How low can the energy of Al₂Cl₆ go?

128 nonrelativistic electrons move in the continuum among 8 fixed point nuclei: six of charge 17 and two of charge 13. All Coulomb terms are included. E is the infimum of the ground-state energy, in hartrees, over all positions of the nuclei at which balls around them don't overlap, of radius 1.4 bohr for Cl and 1.4 bohr for Al. Bound it by hand.

Final and intermediate bounds are rounded outwards (lower ones down, upper ones up), with the constant K rounded down. Gaps come from the printed bounds.

1. The united atom. Drop every repulsion, and give a nucleus of charge Z the share Z/128 of the kinetic energy. The Hamiltonian becomes an average of bare atoms of charge 128, whose shells fill as 2, 8, 18, 32, 50, 18:
E ≥ −8192·(2 + 8/4 + 18/9 + 32/16 + 50/25 + 18/36) ≥ −86020.

2. The nearest nucleus. The potential is linear in each nuclear charge, so at worst each is 0 or 17. By Baxter's inequality the whole potential energy is at least −Σ 35/dᵢ, where dᵢ is electron i's distance from the nearest nucleus. The kinetic energy at density ρ is at least K∫ρ^(5/3) (Lieb–Thirring), with K = 2.23 (Frank, Hundertmark, Jex and Nam), and Kρ^(5/3) − Wρ ≥ −cW₊^(5/2) with c = 0.4(0.6/K)^(3/2). Here c ≤ 0.0559. For W = 35/d − 35/0.37, ∫W₊^(5/2) ≤ 8·(5π²/4)·35^(5/2)·√0.37 ≤ 435100, so
E ≥ −0.0559·435100 − 128·35/0.37 ≥ −36440.

3. Neutral balls. By Lieb and Oxford, Σ 1/rᵢⱼ averages at least the Hartree energy D less 1.68∫ρ^(4/3). Since 1.68ρ^(4/3) ≤ 0.18ρ^(5/3) + 0.84²ρ/0.18, that costs 0.84²·128/0.18 ≤ 501.8 and leaves K = 2.05, with c ≤ 0.0634. Replace D by its tangent at a set of spherical clouds, each of which screens one nucleus to W = Z(1 − r/R)²/r within a radius R that fits in its ball. By Newton's theorem the clouds' mutual energy cancels the nuclear repulsion. Each cloud's own energy is 2Z²/(3R), and ∫W^(5/2) = (2048π/693)Z^(5/2)√R.
Cl, with R = 0.67: 2·17²/(3·0.67) + 0.0634·(2048π/693)·17^(5/2)·√0.67 ≤ 861.7
Al, with R = 0.73: 2·13²/(3·0.73) + 0.0634·(2048π/693)·13^(5/2)·√0.73 ≤ 460.8
So E ≥ −6·861.7 − 2·460.8 − 501.8 ≥ −6600.

4. Separate atoms as the trial state. For this bound, take the fillings 1s² 2p⁶ 2s² 3d⁷ and 1s² 2p⁶ 2s² 3d³, which needn't be the atom's own. Average over determinants and drop exchange. By Newton's theorem each pair repels by at most ⟨1/r⟩ of its later member, so each subshell sees a point charge Z* and can be hydrogenic. Within a nodeless one there is a further factor 1 − C(4n, 2n)/16ⁿ, at most 5/8 for 1s, 0.73 for 2p and 0.78 for 3d. Some combination of hydrogenic 1s and 2s is orthogonal to the 1s already chosen, and serves as 2s with energy at most −Z*²/8.
Cl 1s²: Z* = 17 − 5/16 = 16.6875, energy −2·16.6875²/2 ≤ −278.4
Cl 2p⁶: Z* = 17 − 2 − 2.5·0.73 = 13.175, energy −6·13.175²/8 ≤ −130.1
Cl 2s²: Z* = 17 − 8 − 0.5 = 8.5, energy −2·8.5²/8 ≤ −18.0
Cl 3d⁷: Z* = 17 − 10 − 3·0.78 = 4.66, energy −7·4.66²/18 ≤ −8.4
Al 1s²: Z* = 13 − 5/16 = 12.6875, energy −2·12.6875²/2 ≤ −160.9
Al 2p⁶: Z* = 13 − 2 − 2.5·0.73 = 9.175, energy −6·9.175²/8 ≤ −63.1
Al 2s²: Z* = 13 − 8 − 0.5 = 4.5, energy −2·4.5²/8 ≤ −5.0
Al 3d³: Z* = 13 − 10 − 0.78 = 2.22, energy −3·2.22²/18 ≤ −0.82
Adding the atoms, E ≤ −6·434.9 − 2·229.82 ≤ −3060.

Result: −6600 ≤ E ≤ −3060. Relative to the trial state's total binding, 3060, the gaps are 2711% (united atom), 1091% (Baxter and Lieb–Thirring) and 116% (neutral balls).